A ladder of bounds on the lowest ¹Σ⁺, ³Σ⁺ and ³Π levels of BLiH⁷⁺ (line, R = 1.5 bohr)

Two electrons move in the continuum around fixed nuclei: B, H and Li lie on a line in that order, with spacing R, where R = 1.5. In atomic units Ĥ = h₁ + h₂ + 1/r₁₂, with h = −∇²/2 − 5/r_B − 1/r_H − 3/r_Li. Energies omit the nuclear repulsion, 3/1.5 + 5/1.5 + 15/3 ≈ 10.333. The point group is C∞v, of whose rotations about the z axis only multiples of 45° are used to sort the states. In each of the sectors ¹Σ⁺ (totally symmetric), ³Σ⁺ and ³Π (transforming like x), the levels are E₀ ≤ E₁ ≤ …, with each multiplet counted once. Enclose E₀.

Bounds are rounded outwards (lower ones and ρ down, upper ones up). Percentage gaps come from the printed numbers.

The simplest bound unites the centres. With the hydrogen-like g_A = −∇²/2 − 9/r_A, h = (5/9)g_B + (1/9)g_H + (1/3)g_Li, so dropping the repulsion and filling each g's shells gives at least −81 for singlets (1s²) and −50.625 for triplets (1s 2s). The states of h below −2.04 are counted by the eigenvalues above 1 of its Birman–Schwinger kernel. Expanding that in 1950 Sturmians, with a bound on the rest, shows that eigenvalue number 25 is at most 0.97, so there are only 24: 10×σ + 5×π + 2×δ. Gaussian orbitals |i⟩ approximate those, and 5×σ + π more allow for correlation. Bounds on their residuals prove h ≥ Σ eᵢ|i⟩⟨i| − 2.04(1 − P), where P projects on all 31. These are the main ones used below, with their radius about the centre of charge, their mean inverse distance from each kind of centre (which shows where they sit) and their e:

orbital | √⟨r²⟩ | ⟨1/r_B⟩ | ⟨1/r_H⟩ | ⟨1/r_Li⟩ | e
1σ | 1.21 | 5.00 | 0.67 | 0.33 | −14.175
2σ | 1.85 | 0.35 | 0.72 | 2.92 | −6.875
3σ | 0.990 | 1.05 | 1.35 | 0.58 | −5.564
1π | 1.48 | 1.25 | 0.65 | 0.35 | −4.749
4σ | 2.0 | 1.30 | 0.48 | 0.28 | −4.436
5σ | 1.4 | 0.88 | 1.14 | 0.80 | −3.978
2π | 1.8 | 0.52 | 0.73 | 0.69 | −3.517
3π | 2.1 | 0.54 | 0.59 | 0.65 | −2.797
4π | 2.7 | 0.60 | 0.43 | 0.29 | −2.557

¹Σ⁺ has 15·16/2 (σ⊗σ) + 6·7/2 (π⊗π) + 2·3/2 (δ⊗δ) = 144 configurations. ³Σ⁺ has 15·14/2 (σ⊗σ) + 6·5/2 (π⊗π) + 2·1/2 (δ⊗δ) = 121 configurations. ³Π has 15·6 (σ⊗π) + 6·2 (π⊗δ) = 102 configurations. Without repulsion a configuration has its bare energy, the sum of its e. A state with an electron outside P is only known to lie above −14.175 − 2.04 = −16.215, a ceiling on every bound from these orbitals. Bazley's projection restores part of the repulsion: by Cauchy–Schwarz, 1/r₁₂ is at least the operator that is (Q r₁₂ Q)⁻¹ on a set Q of configurations and 0 elsewhere, so that replacement lowers every level.

Alone in Q, a configuration is lifted by 1/⟨r₁₂⟩, which is less than its true ⟨1/r₁₂⟩, while the others stay at their bare energies. The lowest few are:

sector | configuration | bare | ⟨r₁₂⟩ | bare + 1/⟨r₁₂⟩ | ⟨1/r₁₂⟩
¹Σ⁺ | (1σ)² | −14.175 − 14.175 = −28.350 | 0.4376 | −26.06 | 3.13
¹Σ⁺ | 1σ 2σ | −14.175 − 6.875 = −21.050 | 2.964 | −20.71 | 0.347
¹Σ⁺ | 1σ 3σ | −14.175 − 5.564 = −19.739 | 1.305 | −18.97 | 1.04
¹Σ⁺ | 1σ 4σ | −14.175 − 4.436 = −18.611 | 1.109 | −17.71 | 1.26
³Σ⁺ | 1σ 2σ | −14.175 − 6.875 = −21.050 | 2.964 | −20.71 | 0.346
³Σ⁺ | 1σ 3σ | −14.175 − 5.564 = −19.739 | 1.334 | −18.99 | 0.913
³Σ⁺ | 1σ 4σ | −14.175 − 4.436 = −18.611 | 1.143 | −17.74 | 1.05
³Σ⁺ | 1σ 5σ | −14.175 − 3.978 = −18.153 | 1.786 | −17.59 | 0.760
³Π | 1σ 1π | −14.175 − 4.749 = −18.924 | 1.076 | −17.99 | 1.13
³Π | 1σ 2π | −14.175 − 3.517 = −17.692 | 2.399 | −17.28 | 0.502
³Π | 1σ 3π | −14.175 − 2.797 = −16.972 | 2.494 | −16.57 | 0.528
³Π | 1σ 4π | −14.175 − 2.557 = −16.732 | 2.211 | −16.28 | 0.570

With Q made of all configurations of the lowest orbitals (34 s in all), each sector's first two levels are bounded as follows:

orbitals | size of Q in ¹Σ⁺ | E₀ ≥ | E₁ ≥ | size of Q in ³Σ⁺ | E₀ ≥ | E₁ ≥ | size of Q in ³Π | E₀ ≥ | E₁ ≥
1 | 1 | −26.065 | −21.050 | 0 | −21.050 | −19.739 | 0 | −18.924 | −17.692
2 | 3 | −26.065 | −20.713 | 1 | −20.713 | −19.739 | 0 | −18.924 | −17.692
3 | 6 | −26.045 | −20.710 | 3 | −20.710 | −18.979 | 0 | −18.924 | −17.692
5 | 7 | −26.040 | −20.710 | 3 | −20.710 | −18.979 | 3 | −17.994 | −17.692
7 | 16 | −25.985 | −20.709 | 10 | −20.709 | −18.939 | 5 | −17.989 | −17.692
12 | 25 | −25.982 | −20.708 | 16 | −20.708 | −18.935 | 14 | −17.980 | −17.254
18 | 47 | −25.969 | −20.708 | 34 | −20.708 | −18.931 | 36 | −17.954 | −17.238
24 | 73 | −25.960 | −20.708 | 56 | −20.708 | −18.925 | 60 | −17.951 | −17.233
28 | 102 | −25.893 | −20.707 | 82 | −20.707 | −18.920 | 84 | −17.913 | −17.223
31 | 144 | −25.676 | −20.706 | 121 | −20.706 | −18.901 | 102 | −17.904 | −17.221

For a normalized ψ of K symmetrized correlated Gaussians, λ = ⟨Ĥ⟩ is an upper bound and r = (Ĥ − λ)ψ is the residual. If λ < ρ ≤ E₁, then (Ĥ − E₀)(Ĥ − ρ) ≥ 0, which gives Temple's E₀ ≥ λ − ‖r‖²/(ρ − λ). Even with half its kinetic energy, h is certified to stay above −32. So with T the electrons' kinetic energy and any s > 0, Ĥ + c ≥ (T + s)/2 for c = 64 + s/2. Dividing the product by Ĥ + c discounts the residual's short wavelengths, and gives the weighted bound E₀ ≥ λ − μ(ρ + c)/(ρ − λ) for a certified μ ≥ 2⟨r|(T + s)⁻¹|r⟩. Both norms are rounded up far enough to cover the rounding of λ.

¹Σ⁺ has ρ = −20.706, s = 20 and c = 74:

K | λ | ‖r‖² | μ | Temple's bound | weighted bound | seconds
2 | −24.843 | 299 | 1.10 | −97.2 | −39.014 | 0.03
4 | −25.252 | 187 | 0.261 | −66.4 | −28.312 | 0.06
8 | −25.357 | 97.8 | 0.0333 | −46.4 | −25.739 | 0.1
16 | −25.3695 | 32.3 | 0.00260 | −32.30 | −25.3993 | 0.2
32 | −25.37069 | 14.7 | 0.000248 | −28.53 | −25.37353 | 0.6
64 | −25.370783 | 4.36 | 1.11×10⁻⁵ | −26.306 | −25.370910 | 1.7
128 | −25.3707876 | 2.98 | 1.33×10⁻⁶ | −26.010 | −25.3708028 | 5.8

In the last row ρ − λ = 4.6647876, so the weighted bound subtracts 1.33×10⁻⁶·53.294/4.6647876 ≤ 0.0000152.

³Σ⁺ has ρ = −18.901, s = 20 and c = 74:

K | λ | ‖r‖² | μ | Temple's bound | weighted bound | seconds
4 | −20.414 | 150 | 0.439 | −119.6 | −36.402 | 0.06
8 | −20.635 | 98.0 | 0.109 | −77.2 | −24.099 | 0.1
16 | −20.689 | 49.9 | 0.0177 | −48.6 | −21.235 | 0.3
32 | −20.6972 | 17.0 | 0.00188 | −30.17 | −20.7549 | 0.6
64 | −20.69810 | 7.20 | 0.000140 | −24.71 | −20.70240 | 2.4
128 | −20.698161 | 3.07 | 1.01×10⁻⁵ | −22.41 | −20.698471 | 7.0
256 | −20.6981652 | 1.98 | 1.85×10⁻⁶ | −21.80 | −20.6982220 | 24

In the last row ρ − λ = 1.7971652, so the weighted bound subtracts 1.85×10⁻⁶·55.099/1.7971652 ≤ 0.0000568.

³Π has ρ = −17.221, s = 20 and c = 74 (its Gaussians also reach ³Φ, which Bazley's bound puts above −16.215):

K | λ | ‖r‖² | μ | Temple's bound | weighted bound | seconds
4 | −17.713 | 128 | 0.234 | −277.9 | −44.718 | 0.09
8 | −17.833 | 73.4 | 0.0448 | −137.8 | −21.990 | 0.2
16 | −17.864 | 41.6 | 0.0139 | −82.6 | −19.092 | 0.4
32 | −17.871 | 17.9 | 0.00200 | −45.5 | −18.046 | 1.1
64 | −17.8726 | 8.82 | 0.000385 | −31.5 | −17.9062 | 3.2
128 | −17.87280 | 3.85 | 7.47×10⁻⁵ | −23.78 | −17.87931 | 11
256 | −17.87283 | 3.46 | 2.32×10⁻⁵ | −23.19 | −17.87486 | 34

In the last row ρ − λ = 0.65183, so the weighted bound subtracts 2.32×10⁻⁵·56.779/0.65183 ≤ 0.00203.

Here are the lower bounds together. In brackets is each one's gap to the best upper bound, relative to the ionization energy (the ion's ground energy, from a separate trial function, less this level's upper bound: −14.169 + 25.370 = 11.201 for ¹Σ⁺, −14.169 + 20.698 = 6.529 for ³Σ⁺, −14.169 + 17.872 = 3.703 for ³Π).

method | ¹Σ⁺ | ³Σ⁺ | ³Π
united centres | −81 (497%) | −50.625 (458%) | −50.625 (884%)
bare | −28.350 (27%) | −21.050 (5.4%) | −18.924 (28%)
Bazley, one configuration | −26.065 (6.2%) | −20.713 (0.23%) | −17.995 (3.3%)
Bazley, 31 orbitals | −25.676 (2.7%) | −20.706 (0.12%) | −17.904 (0.84%)
Temple | −26.010 (5.7%) | −21.80 (17%) | −23.19 (144%)
weighted | −25.3708028 (0.00014%) | −20.6982220 (0.00087%) | −17.87486 (0.055%)
E₀ ∈ | [−25.3708028, −25.3707876] | [−20.6982220, −20.6981652] | [−17.87486, −17.87283]

³Σ⁺ − ¹Σ⁺ is in [4.6725656, 4.6726376], and the first row whose bound on ³Σ⁺ proves that order is "bare". ³Π − ¹Σ⁺ is in [7.4959276, 7.4979728], and the first row whose bound on ³Π proves that order is "bare". Adding at least 10.333 for the centres puts ¹Σ⁺ above −15.038, at least 6.934 above separated ground-state B³⁺ + Li³⁺ + H⁺ (at most −(5 − 5/16)² ≤ −21.972, by a screened 1s² trial function). Adding at least 10.333 for the centres puts ³Σ⁺ above −10.366, at least 6.634 above separated ground-state B⁴⁺ + Li²⁺ + H⁺ (−25/2 − 9/2 = −17). The lowest triplet is ³Σ⁺, as the same methods give ³Π ≥ −17.87486, ³Δ ≥ −16.489 and at least −16.215 in every other sector. The last trial functions have these means, which are not bounds (Σ runs over the electrons, and equivalent centres are averaged):

state | kinetic energy | r₁₂ | 1/r₁₂ | Σ1/r_B | Σ1/r_H | Σ1/r_Li
¹Σ⁺ | 22.010 | 0.483 | 2.812 | 9.369 | 1.341 | 0.669
³Σ⁺ | 16.889 | 2.98 | 0.343 | 5.341 | 1.374 | 3.284
³Π | 14.620 | 1.30 | 0.949 | 5.997 | 1.339 | 0.706